Certified bond orders and spin densities of the anion of isoindole in the Hubbard model

The neutral parent is C₈H₇N, with the SMILES c1ccc2c[nH]cc2c1. Its nine heavy atoms, numbered in that order, have one π orbital each, and the 10 bonds are 1–2–…–9, 1–9 and 4–8. The Hamiltonian is H = −t Σ hᵢⱼ + Σ εᵢnᵢ + U Σ nᵢ↑nᵢ↓, where hᵢⱼ = Σσ (c†ᵢσ cⱼσ + h.c.) hops along a bond. Here t = 1 and U = 1, so energies are in units of t. The site energy εᵢ is −2 on nitrogen 6, and 0 elsewhere.

Consider the lowest state of this finite lattice model with 11 π electrons and total spin S = Sᶻ = 1/2, or the equal mixture if there are several. We bound its expectation values of 12 local operators X, such as h₄₅, Sᶻ₃, n₄↑n₄↓ and S₄·S₅. A bond's order is ⟨hᵢⱼ⟩/2.

Bounds are rounded outwards (lower ones down, upper ones up). Ratios and percentages come from the printed numbers.

The Hückel levels are −2.900, −2, −1.194, −1.133, −0.295, 0.669, 1.295, 1.364 and 2.194, so 11 free electrons leave an open shell, with one in the orbital at 0.669. Atom by atom, the frontier orbital is (0.28, 0.28, −0.46, 0.03, 0.41, −0.30, 0.41, 0.03, −0.46) at 0.669. A Lanczos vector of spin 1/2 over 10,584 determinants shows that the lowest doublet has ⟨H⟩ ≤ −11.0868, against −10.9730 for the best determinant found, a correlation energy of 0.1138. So that doublet's ⟨X⟩ lies between the least and greatest values over all moments that obey its ceiling on ⟨H⟩, make ⟨A†B⟩ a positive semidefinite matrix, and have ⟨A†Z⟩ = 0 for Z = Σnᵢ − 11 and the total Sᶻ − 1/2 and S⁺. They are also invariant under the symmetry (1↔2, 3↔9, 4↔8, 5↔7). A and B run over 1, cᵢσ, nᵢ, nᵢ↑nᵢ↓, cᵢ↑cᵢ↓ and the spins Sᵢ and the families below, together with adjoints, spin-rotated images and i ↔ j.

level | added | moments | ⟨H⟩ ≥ | room under the ceiling | room/correlation energy | seconds for all X
1 | nᵢ↓cᵢ↑ on the 9 atoms | 375 | −11.2163 | 0.1295 | 114% | 6.7
2 | Sᶻᵢcⱼ↑ + S⁻ᵢcⱼ↓ on the 10 bonds | 850 | −11.1425 | 0.0557 | 49% | 36
3 | c†ⱼ↓cᵢ↑cᵢ↓ on the 10 bonds | 1587 | −11.1352 | 0.0484 | 43% | 140
4 | stationarity conditions, ⟨[H, A†B]⟩ = 0, true of any eigenstate, for A and B of the form cᵢ↑ or nᵢ↓cᵢ↑ | 1671 | −11.1302 | 0.0434 | 38% | 150

Each end of each interval on ⟨X⟩ has its own verified certificate.

X | free electrons | level 1 | level 2 | level 3 | level 4 | symmetry-averaged trial state
h₁₂ | 1.291 | [0.79, 1.60] | [0.99, 1.51] | [1.022, 1.487] | [1.153, 1.346] | 1.279
h₁₉ | 1.250 | [0.90, 1.50] | [1.02, 1.41] | [1.034, 1.388] | [1.142, 1.287] | 1.221
h₃₄ | 0.998 | [0.64, 1.28] | [0.76, 1.19] | [0.783, 1.167] | [0.902, 1.043] | 0.969
h₄₅ | 1.350 | [0.99, 1.56] | [1.12, 1.49] | [1.138, 1.476] | [1.242, 1.369] | 1.334
h₅₆ | 0.712 | [0.47, 1.07] | [0.56, 0.97] | [0.580, 0.950] | [0.684, 0.841] | 0.770
h₄₅ − h₅₆ | 0.638 | [0.06, 0.96] | [0.25, 0.84] | [0.277, 0.810] | [0.457, 0.629] | 0.564
Sᶻ₃ | 0.106 | [−0.03, 0.23] | [0.030, 0.196] | [0.038, 0.192] | [0.080, 0.149] | 0.125
Sᶻ₄ | 0.001 | [−0.11, 0.11] | [−0.074, 0.065] | [−0.069, 0.060] | [−0.024, 0.017] | −0.009
n₄↑n₄↓ | 0.288 | [0.16, 0.39] | [0.203, 0.346] | [0.208, 0.342] | [0.237, 0.299] | 0.275
n₆↑n₆↓ | 0.780 | [0.53, 0.90] | [0.61, 0.86] | [0.627, 0.847] | [0.703, 0.778] | 0.744
S₄·S₅ | −0.171 | [−0.51, 0.51] | [−0.287, −0.129] | [−0.279, −0.135] | [−0.257, −0.164] | −0.204
S₅·S₆ | −0.042 | [−0.39, 0.39] | [−0.113, −0.004] | [−0.105, −0.008] | [−0.091, −0.019] | −0.053

Level 1 proves that bond 4–5 has a higher order than 5–6. No level proves that the interaction lowers ⟨n₄↑n₄↓⟩, that the interaction lowers ⟨S₄·S₅⟩ or that the spin density on atom 4 is negative, as in the trial state. Subtracting level 4's intervals of h₄₅ and h₅₆ would give [0.401, 0.685], 1.65 times as wide as bounding the difference itself. Stationarity narrows the intervals by 26% for S₅·S₆ up to 68% for Sᶻ₄.

A worse trial state raises the ceiling. At level 3 the interval for h₅₆ then grows like this:

ceiling raised by | room | interval | width/√room
0 | 0.0484 | [0.580, 0.950] | 1.7
0.05 | 0.0984 | [0.500, 1.024] | 1.7
0.1 | 0.1484 | [0.439, 1.079] | 1.7
0.7 | 0.7484 | [0.023, 1.348] | 1.5

From the first row to the third, the width goes as the room to the power 0.49, near the ½ expected if the least energy at fixed ⟨X⟩ is quadratic in ⟨X⟩.